Is there a bond in the 4fπ state of BH⁵⁺?

An electron in ℝ³ has H = −½Δ − 5/r_A − 1/r_B in atomic units, with A and B fixed R apart. In ξ = (r_A+r_B)/R and η = (r_B−r_A)/R, the level that becomes 4f in the united atom, 4fπ, has axial angular momentum m = 1, no node in ξ and 2 nodes in η. With its energy E(R), does W = E + 5/R have a well, or dip under its limit at infinite R?

Bounds are rounded outwards (lower ones down, upper ones up), with distances after "good to" rounded up. The percentage and the limit on t come from the printed numbers, and are rounded down.

2pπ, 3dπ and 4fπ never cross, so at large R they end at −25/8 (n = 2 on A), −25/18 (n = 3 on A) and −25/32 (n = 4 on A), 4fπ with parabolic numbers n₁ = 0, n₂ = 2. There W ≈ −25/32 + 4/R − 12/(5R²) − 72/(25R³) (uncertified), which repels at long range through the charges 1 and 4 of the fragments.

With E = −2p²/R², 2r_Ar_B(H−E) is the sum of X = −∂(ξ²−1)∂ + 1/(ξ²−1) + p²(ξ²−1) − 6Rξ on ξ > 1 and Y = −∂(1−η²)∂ + 1/(1−η²) + p²(1−η²) − 4Rη on |η| < 1. X's lowest eigenvalue α and Y's third β grow with p and cancel at the level, so 4fπ lies above a trial energy exactly when α + β > 0 there. On Laguerre and Legendre series, X and Y are diagonal plus a sum of squares. Dropping the squares beyond a cut gives exact floors under α and β, and zeroing the coefficients beyond it gives ceilings. At R = 5.8, cuts at N Laguerre and L Legendre terms give:
N | L | W ≥ | W ≤ | above −25/32?
2 | 4 | −1.078 | −0.034 | undecided
2 | 6 | −0.289 | −0.147 | yes
2 | 8 | −0.188 | −0.170 | yes
3 | 10 | −0.173 | −0.172 | yes

By the virial theorem the product RE falls as R grows, with slope −⟨−½Δ⟩. So a floor under E at R keeps W ≥ −25/32 inwards as far as (RE + 5)/(−25/32). From R = 60:
E(60) ≥ −0.799, so RW ≥ 60×(−0.799) + 5 = −42.94, good to 55.
E(55) ≥ −0.801, so RW ≥ 55×(−0.801) + 5 = −39.055, good to 50.
E(50) ≥ −0.803, so RW ≥ 50×(−0.803) + 5 = −35.15, good to 45.
E(45) ≥ −0.805, so RW ≥ 45×(−0.805) + 5 = −31.225, good to 40.
E(40) ≥ −0.808, so RW ≥ 40×(−0.808) + 5 = −27.32, good to 35.
E(35) ≥ −0.812, so RW ≥ 35×(−0.812) + 5 = −23.42, good to 30.
E(30) ≥ −0.818, so RW ≥ 30×(−0.818) + 5 = −19.54, good to 25.1.
E(25.1) ≥ −0.826, so RW ≥ 25.1×(−0.826) + 5 = −15.7326, good to 20.2.
E(20.2) ≥ −0.837, so RW ≥ 20.2×(−0.837) + 5 = −11.9074, good to 15.3.
E(15.3) ≥ −0.858, so RW ≥ 15.3×(−0.858) + 5 = −8.1274, good to 10.5.
E(10.5) ≥ −0.901, so RW ≥ 10.5×(−0.901) + 5 = −4.4605, good to 5.8.
E(5.8) ≥ −1.04, so RW ≥ 5.8×(−1.04) + 5 = −1.032, good to 1.4.
E(1.4) ≥ −1.15, so RW ≥ 1.4×(−1.15) + 5 = 3.39, which isn't negative.
These 13 steps (0.1 s) prove W ≥ −25/32 for all R ≤ 60. They exclude neither a well above −25/32 nor one beyond 60. The 4/R alone would allow steps of 4/(25/32) ≈ 5.12; the first is 5, and the shortest but the last 4.4.

At R = 5.8, E ≤ −1.0346 lies at least 0.253 under −25/32, which is at least 29.3% of the repulsion 5/5.8. Multiplying both charges by t and dividing R by t multiplies E by t² and the repulsion by t³, so 4fπ would dip under its limit for t < 0.293.